Testing second-order perturbation theory for a quartic single well

(a) A particle on the line has H = −d²/dx² + V with V = x⁴/2 − x³/10 + x² − 4x/3 (ħ²/2m = 1). E₀ is its lowest energy. Let C be the energy through second order in P = x⁴/2 − x³/10 − 4x/3. First order is too high and the second-order term is negative, which suggests E₀ ≥ C. Prove or refute this.
(b) As in (a), with V = x⁴/2 − 2x³/3 + x² − 4x/3 and P = x⁴/2 − 2x³/3 − 4x/3.
(c) As in (a), with V = x⁴/2 − 2x³ + x² − 4x/3 and P = x⁴/2 − 2x³ − 4x/3.

Bounds are rounded outwards (lower ones down, upper ones up), and in the proof C is rounded towards E₀. Gaps and percentages come from the rounded numbers as printed.

(a) Without P the state is φ = e^(−x²/2), at energy 1. Averaging over the normalized φ², x is Gaussian with mean 0 and variance 1/2, so ⟨x⟩ = 0, ⟨x²⟩ = 1/2, ⟨x³⟩ = 0, ⟨x⁴⟩ = 3/4, ⟨x⁵⟩ = 0, ⟨x⁶⟩ = 15/8, ⟨x⁷⟩ = 0 and ⟨x⁸⟩ = 105/16. Then the first order is ⟨x⁴/2 − x³/10 − 4x/3⟩ = 3/8. The correction gφ solves −g″ + 2xg′ = −x⁴/2 + x³/10 + 4x/3 + 3/8, and matching powers gives g = −x⁴/16 + x³/60 − 3x²/16 + 43x/60. The second order is
  ⟨g(P − 3/8)⟩ = ⟨−x⁸/32 + 7x⁷/480 − 229x⁶/2400 + 221x⁵/480 − 2029x⁴/28800 + 39x³/160 − 5099x²/5760 − 43x/160⟩ = −105/512 − 229/1280 − 2029/38400 − 5099/11520 = −1583/1800
so C = 1 + 3/8 − 1583/1800 = 223/450 < 0.496.

For real W(x), integrating ‖ψ′ + Wψ‖² by parts gives H = A†A + U, with A = d/dx + W and U = V + W′ − W². As A†A ≥ 0, E₀ ≥ inf U, and a number lies under U if the difference can be written with no negative term. With W = bx + a, U = x⁴/2 − x³/10 + (1 − b²)x² − (2ab + 4/3)x + b − a², and inf U is largest near a = −0.557 and b = 1.25. For W = 5x/4 − 1/2,
  W′ = 5/4 and W² = 25x²/16 − 5x/4 + 1/4
  U = x⁴/2 − x³/10 − 9x²/16 − x/12 + 1
  U − 11/16 = x⁴/2 − x³/10 − 9x²/16 − x/12 + 5/16 = (1/2)(x² − x/10 − 2/3)² + (81/1300)(x − 65/54)² + 23x²/624 ≥ 0
so E₀ ≥ 11/16 > 0.687. That exceeds C, so the claim is true here.

Upper bound. The mean energy of any trial state is at least E₀. Take ψ = φ = e^(−3(x − 1/3)²/4), so that ψ′/φ = 1/2 − 3x/2. Averaging over the normalized φ², x is Gaussian with mean 1/3 and variance 1/3, so ⟨x⟩ = 1/3, ⟨x²⟩ = 4/9, ⟨x³⟩ = 10/27 and ⟨x⁴⟩ = 46/81. Then
  kinetic = ⟨9x²/4 − 3x/2 + 1/4⟩ = 1 − 1/2 + 1/4 = 3/4
  potential = ⟨x⁴/2 − x³/10 + x² − 4x/3⟩ = 23/81 − 1/27 + 4/9 − 4/9 = 20/81
and E₀ ≤ 3/4 + 20/81 = 323/324 < 0.997.

So 0.687 ≤ E₀ ≤ 0.997, a gap of 22% of the zero-point energy (1.39). Numerically (uncertified) E₀ ≈ 0.9851. On the same scale the lower bound misses it by 21%, and the upper by 0.86%. C ≈ 0.4956 lies below the numerical E₀ by 35% of that scale.

(b) Without P the state is φ = e^(−x²/2), at energy 1. Averaging over the normalized φ², x is Gaussian with mean 0 and variance 1/2, so ⟨x⟩ = 0, ⟨x²⟩ = 1/2, ⟨x³⟩ = 0, ⟨x⁴⟩ = 3/4, ⟨x⁵⟩ = 0, ⟨x⁶⟩ = 15/8, ⟨x⁷⟩ = 0 and ⟨x⁸⟩ = 105/16. Then the first order is ⟨x⁴/2 − 2x³/3 − 4x/3⟩ = 3/8. The correction gφ solves −g″ + 2xg′ = −x⁴/2 + 2x³/3 + 4x/3 + 3/8, and matching powers gives g = −x⁴/16 + x³/9 − 3x²/16 + x. The second order is
  ⟨g(P − 3/8)⟩ = ⟨−x⁸/32 + 7x⁷/72 − 145x⁶/864 + 17x⁵/24 − 2735x⁴/3456 + 5x³/24 − 485x²/384 − 3x/8⟩ = −105/512 − 725/2304 − 2735/4608 − 485/768 = −335/192
so C = 1 + 3/8 − 335/192 = −71/192 < −0.369.

With W = ax², U = (1/2 − a²)x⁴ − 2x³/3 + x² + (2a − 4/3)x, and inf U is largest near a = 0.621. For W = x²/2,
  W′ = x and W² = x⁴/4
  U = x⁴/4 − 2x³/3 + x² − x/3
  U + 1/20 = x⁴/4 − 2x³/3 + x² − x/3 + 1/20 = (1/4)x²(x − 4/3)² + (5/9)(x − 3/10)² ≥ 0
so E₀ ≥ −1/20 = −0.05. That exceeds C, so the claim is true here.

Upper bound. Take ψ = φ = e^(−2(x − 1/2)²/3), so that ψ′/φ = 2/3 − 4x/3. Averaging over the normalized φ², x is Gaussian with mean 1/2 and variance 3/8, so ⟨x⟩ = 1/2, ⟨x²⟩ = 5/8, ⟨x³⟩ = 11/16 and ⟨x⁴⟩ = 67/64. Then
  kinetic = ⟨16x²/9 − 16x/9 + 4/9⟩ = 10/9 − 8/9 + 4/9 = 2/3
  potential = ⟨x⁴/2 − 2x³/3 + x² − 4x/3⟩ = 67/128 − 11/24 + 5/8 − 2/3 = 3/128
and E₀ ≤ 2/3 + 3/128 = 265/384 < 0.691.

So −0.050 ≤ E₀ ≤ 0.691, a gap of 60% of the zero-point energy (1.23). Numerically (uncertified) E₀ ≈ 0.6711. On the same scale the lower bound misses it by 59%, and the upper by 1.6%. C ≈ −0.3698 lies below the numerical E₀ by 85% of that scale.

(c) Without P the state is φ = e^(−x²/2), at energy 1. Averaging over the normalized φ², x is Gaussian with mean 0 and variance 1/2, so ⟨x⟩ = 0, ⟨x²⟩ = 1/2, ⟨x³⟩ = 0, ⟨x⁴⟩ = 3/4, ⟨x⁵⟩ = 0, ⟨x⁶⟩ = 15/8, ⟨x⁷⟩ = 0 and ⟨x⁸⟩ = 105/16. Then the first order is ⟨x⁴/2 − 2x³ − 4x/3⟩ = 3/8. The correction gφ solves −g″ + 2xg′ = −x⁴/2 + 2x³ + 4x/3 + 3/8, and matching powers gives g = −x⁴/16 + x³/3 − 3x²/16 + 5x/3. The second order is
  ⟨g(P − 3/8)⟩ = ⟨−x⁸/32 + 7x⁷/24 − 73x⁶/96 + 31x⁵/24 − 4325x⁴/1152 + x³/8 − 2479x²/1152 − 5x/8⟩ = −105/512 − 365/256 − 4325/1536 − 2479/2304 = −3181/576
so C = 1 + 3/8 − 3181/576 = −2389/576 > −4.148.

Take ψ = φ = e^(−9(x − 5/2)²/8), so that ψ′/φ = 45/8 − 9x/4. Averaging over the normalized φ², x is Gaussian with mean 5/2 and variance 2/9, so ⟨x⟩ = 5/2, ⟨x²⟩ = 233/36, ⟨x³⟩ = 415/24 and ⟨x⁴⟩ = 20539/432. Then
  kinetic = ⟨81x²/16 − 405x/16 + 2025/64⟩ = 2097/64 − 2025/32 + 2025/64 = 9/8
  potential = ⟨x⁴/2 − 2x³ + x² − 4x/3⟩ = 20539/864 − 415/12 + 233/36 − 10/3 = −6629/864
and E₀ ≤ 9/8 − 6629/864 = −5657/864 < −6.547. That is less than C, so the claim is false.

A valid lower bound. With W = bx² + a, U = (1/2 − b²)x⁴ − 2x³ + (1 − 2ab)x² + (2b − 4/3)x − a², and inf U is largest near a = −2.65 and b = 0.390. For W = 2x²/5 − 53/20,
  W′ = 4x/5 and W² = 4x⁴/25 − 53x²/25 + 2809/400
  U = 17x⁴/50 − 2x³ + 78x²/25 − 8x/15 − 2809/400
  U + 85/12 = (17/50)(x² − 50x/17 + 1/4)² + (3/340)(x − 17/9)² + 7/864 ≥ 0
so E₀ ≥ −85/12 > −7.084.

So −7.084 ≤ E₀ ≤ −6.547, a gap of 21% of the zero-point energy (2.50). Numerically (uncertified) E₀ ≈ −6.6073. On the same scale the lower bound misses it by 19%, and the upper by 2.4%. C ≈ −4.1476 lies above the numerical E₀ by 98% of that scale.